Testing second-order perturbation theory for a particle on the 3-sphere

(a) A particle on the unit 3-sphere has H = −∇² + V with V = −(1/2) cos θ − 3 cos²θ (ħ²/2m = 1), where θ is the angle from a pole. E₀ is its lowest energy. Let C be the energy through second order in P = V. First order is too high and the second-order term is negative, which suggests E₀ ≥ C. Prove or refute this.
(b) As in (a), with V = −2 cos θ − 3 cos²θ.

Bounds are rounded outwards (lower ones down, upper ones up), and in the proof C is rounded towards E₀. Gaps and percentages come from the rounded numbers as printed.

(a) The ground state has no node, so work among functions of θ alone. Here ∇²ψ = ψ″ + 2ψ′ cot θ, with weight sin²θ. With c = cos θ ∈ [−1, 1], V = −3c² − c/2.

Without P = −3c² − c/2 the state is φ = 1, at energy 0. Averaging over the normalized measure, ⟨cⁿ⁺²⟩/⟨cⁿ⟩ = (n + 1)/(n + 4) and odd moments vanish, so ⟨c²⟩ = 1/4 and ⟨c⁴⟩ = 1/8. Then the first order is ⟨−3c² − c/2⟩ = −3/4. The correction gφ solves −∇²g = 3c² + c/2 − 3/4, and matching powers gives g = 3c²/8 + c/6. The second order is
  ⟨g(P + 3/4)⟩ = ⟨−9c⁴/8 − 11c³/16 + 19c²/96 + c/8⟩ = −9/64 + 19/384 = −35/384
so C = −3/4 − 35/384 = −323/384 > −0.8412.

Take ψ = 1 + c/4 + c²/2, so that ψ′ = (−c − 1/4) sin θ. Averaging over the normalized measure, ⟨cⁿ⁺²⟩/⟨cⁿ⟩ = (n + 1)/(n + 4) and odd moments vanish, so ⟨c²⟩ = 1/4, ⟨c⁴⟩ = 1/8 and ⟨c⁶⟩ = 5/64. Then
  norm = ⟨c⁴/4 + c³/4 + 17c²/16 + c/2 + 1⟩ = 1/32 + 17/64 + 1 = 83/64
  kinetic = ⟨−c⁴ − c³/2 + 15c²/16 + c/2 + 1/16⟩ = −1/8 + 15/64 + 1/16 = 11/64
  potential = ⟨−3c⁶/4 − 7c⁵/8 − 53c⁴/16 − 65c³/32 − 13c²/4 − c/2⟩ = −15/256 − 53/128 − 13/16 = −329/256
and E₀ ≤ (11/64 − 329/256)/(83/64) = −285/332 < −0.8584. That is less than C, so the claim is false.

A valid lower bound. For real W(θ), integrating ‖ψ′ + Wψ‖² by parts gives H = A†A + U, with A = d/dθ + W and U = V + div W − W², where div W = W′ + 2W cot θ. As A†A ≥ 0, E₀ ≥ inf U, and a number lies under U if the difference can be written with no negative term. With W = (bc + a) sin θ, U = b²c⁴ + 2abc³ + (a² − b² + 4b − 3)c² + (−2ab + 3a − 1/2)c − a² − b, and inf U is largest near a = 0.237 and b = 0.773. For W = (4c/5 + 1/4) sin θ,
  div W = 16c²/5 + 3c/4 − 4/5 and W² = −16c⁴/25 − 2c³/5 + 231c²/400 + 2c/5 + 1/16
  U = 16c⁴/25 + 2c³/5 − 151c²/400 − 3c/20 − 69/80
  U + 19/20 = (16/25)(c² + 5c/16 − 7/20)² + (1/125)(c − 5/8)² + 239/40000 ≥ 0
so E₀ ≥ −19/20 = −0.95.

So −0.9500 ≤ E₀ ≤ −0.8584, a gap of 3.5% of the zero-point energy (2.64). Numerically (uncertified) E₀ ≈ −0.85992. On the same scale the lower bound misses it by 3.4%, and the upper by 0.058%. C ≈ −0.84115 lies above the numerical E₀ by 0.71% of that scale.

(b) With c = cos θ ∈ [−1, 1], V = −3c² − 2c.

Without P = −3c² − 2c the state is φ = 1, at energy 0. Averaging over the normalized measure, ⟨cⁿ⁺²⟩/⟨cⁿ⟩ = (n + 1)/(n + 4) and odd moments vanish, so ⟨c²⟩ = 1/4 and ⟨c⁴⟩ = 1/8. Then the first order is ⟨−3c² − 2c⟩ = −3/4. The correction gφ solves −∇²g = 3c² + 2c − 3/4, and matching powers gives g = 3c²/8 + 2c/3. The second order is
  ⟨g(P + 3/4)⟩ = ⟨−9c⁴/8 − 11c³/4 − 101c²/96 + c/2⟩ = −9/64 − 101/384 = −155/384
so C = −3/4 − 155/384 = −443/384 > −1.154.

Take ψ = 1 + c + c², so that ψ′ = (−2c − 1) sin θ. Averaging over the normalized measure, ⟨cⁿ⁺²⟩/⟨cⁿ⟩ = (n + 1)/(n + 4) and odd moments vanish, so ⟨c²⟩ = 1/4, ⟨c⁴⟩ = 1/8 and ⟨c⁶⟩ = 5/64. Then
  norm = ⟨c⁴ + 2c³ + 3c² + 2c + 1⟩ = 1/8 + 3/4 + 1 = 15/8
  kinetic = ⟨−4c⁴ − 4c³ + 3c² + 4c + 1⟩ = −1/2 + 3/4 + 1 = 5/4
  potential = ⟨−3c⁶ − 8c⁵ − 13c⁴ − 12c³ − 7c² − 2c⟩ = −15/64 − 13/8 − 7/4 = −231/64
and E₀ ≤ (5/4 − 231/64)/(15/8) = −151/120 < −1.258. That is less than C, so the claim is false.

A valid lower bound. With W = (bc + a) sin θ, U = b²c⁴ + 2abc³ + (a² − b² + 4b − 3)c² + (−2ab + 3a − 2)c − a² − b, and inf U is largest near a = 0.735 and b = 0.583. For W = (3c/5 + 18/25) sin θ,
  div W = 12c²/5 + 54c/25 − 3/5 and W² = −9c⁴/25 − 108c³/125 − 99c²/625 + 108c/125 + 324/625
  U = 9c⁴/25 + 108c³/125 − 276c²/625 − 88c/125 − 699/625
  U + 367/250 = (c − 3/5)²[(c + 1)(9c/25 + 117/125) + 898/29375] + (512/29375)(c − 49/160)² ≥ 0
so E₀ ≥ −367/250 = −1.468.

So −1.468 ≤ E₀ ≤ −1.258, a gap of 5.7% of the zero-point energy (3.71). Numerically (uncertified) E₀ ≈ −1.2894. On the same scale the lower bound misses it by 4.8%, and the upper by 0.85%. C ≈ −1.1536 lies above the numerical E₀ by 3.7% of that scale.